Particular solutions in a convex hexagon

The vertices are A(0, 0), B(6, 0), C(8, 1), D(7, 4), E(3, 4) and F(2, 3), anticlockwise. Enclose the lowest eigenvalues of the continuum −∇² with hard walls.

Bounds are rounded outwards (lower ones down, upper ones up), and the relative error ε is rounded up.

In polar coordinates about a corner, with θ = 0 on the next side and continuous across the polygon, write [ν] = J_ν(0.955r) sin νθ. If ν is a multiple of 180°/angle, this vanishes on both adjacent sides. The sum u of the terms below solves −∇²u = 0.955²u exactly, and is fitted to be small on the walls. Every fit starts from an accurate finite-element estimate of the level.

corner | angle | terms | r, θ at (4.5, 2) | value there
A | 56.31° | −2.36[3.197] | 4.924, 24.0° | −0.9605
B | 153.43° | 2.65[1.173] − 0.78[2.346] + 2.48[3.519] − 1.95[4.693] | 2.500, 100.3° | 1.4067
C | 98.13° | −0.28[1.834] + 5.92[3.669] | 3.640, 55.6° | −0.7445
D | 108.43° | 2.58[1.660] − 0.83[3.320] | 3.202, 38.7° | 0.9632
E | 135° | 1.53[4/3] + 1.87[8/3] − 4.88[4] | 2.500, 81.9° | 0.6355
F | 168.69° | 1.31[1.067] + 3.51[2.134] + 2.7[3.201] + 5.11[4.268] | 2.693, 101.9° | −0.2978

side | u at its midpoint, corner by corner | proved bound on its size along the side
AB | −2.0105 − 0.6884 + 0.9613 + 1.7496 = 0.0120 | 0.020
BC | 0.0127 + 0.7958 − 1.2979 + 0.4957 = 0.0063 | 0.015
CD | 0.4561 + 0.7917 − 2.2596 + 1.0223 = 0.0105 | 0.013
DE | −0.2918 − 0.7565 + 1.9620 − 0.9155 = −0.0018 | 0.011
EF | −0.1012 − 0.1640 + 0.3222 − 0.0593 = −0.0023 | 0.0094
FA | 1.2966 − 0.6744 − 0.6379 + 0.0163 = 0.0006 | 0.019

On the disc of radius 2 about (4.5, 2), the angular mean of u is 1.003 J₀(0.955r), whose square integrates to 1.003²π×2²(J₀² + J₁²), with J₀ = 0.276 and J₁ = 0.581 at the rim. So ‖u‖ ≥ 2.28. Then ε = (wall maximum)√area/‖u‖ ≤ 0.020√24/2.28 ≤ 0.043, and Moler–Payne puts a level between 0.955²/(1 ± ε), in [0.874, 0.954]. It is λ₁, since finite elements prove λ₂ ≥ 1.72. Longer sums, with the wavenumber refitted, give:

terms | relative error ε | lower | upper | time
24 | 0.0044 | 0.9091 | 0.9172 | 0.2 s
32 | 0.00065 | 0.9125 | 0.9138 | 0.2 s
40 | 1.9×10⁻⁵ | 0.913152 | 0.913188 | 0.3 s
48 | 8.7×10⁻⁶ | 0.913162 | 0.913178 | 0.3 s

With one corner left out and all 40 terms placed at the others, ε is 0.021 without B (ν = 1.173), 0.013 without E (ν = 4/3), 0.0098 without F (ν = 1.067), 0.0044 without D (ν = 1.660), 0.00091 without C (ν = 1.834) and 4.4×10⁻⁵ without A (ν = 3.197).

Higher levels are enclosed in the same way, and numbered by finite-element bounds on their neighbours.

level | the one before ≤ | the next ≥ | ε, 48 terms | enclosure
2 | 0.914 | 2.73 | 2.4×10⁻⁶ | 1.7433205 to 1.7433289
3 | 1.75 | 2.97 | 2.0×10⁻⁵ | 2.76662 to 2.76674
4 | 2.77 | 3.79 | 5.5×10⁻⁶ | 3.016069 to 3.016103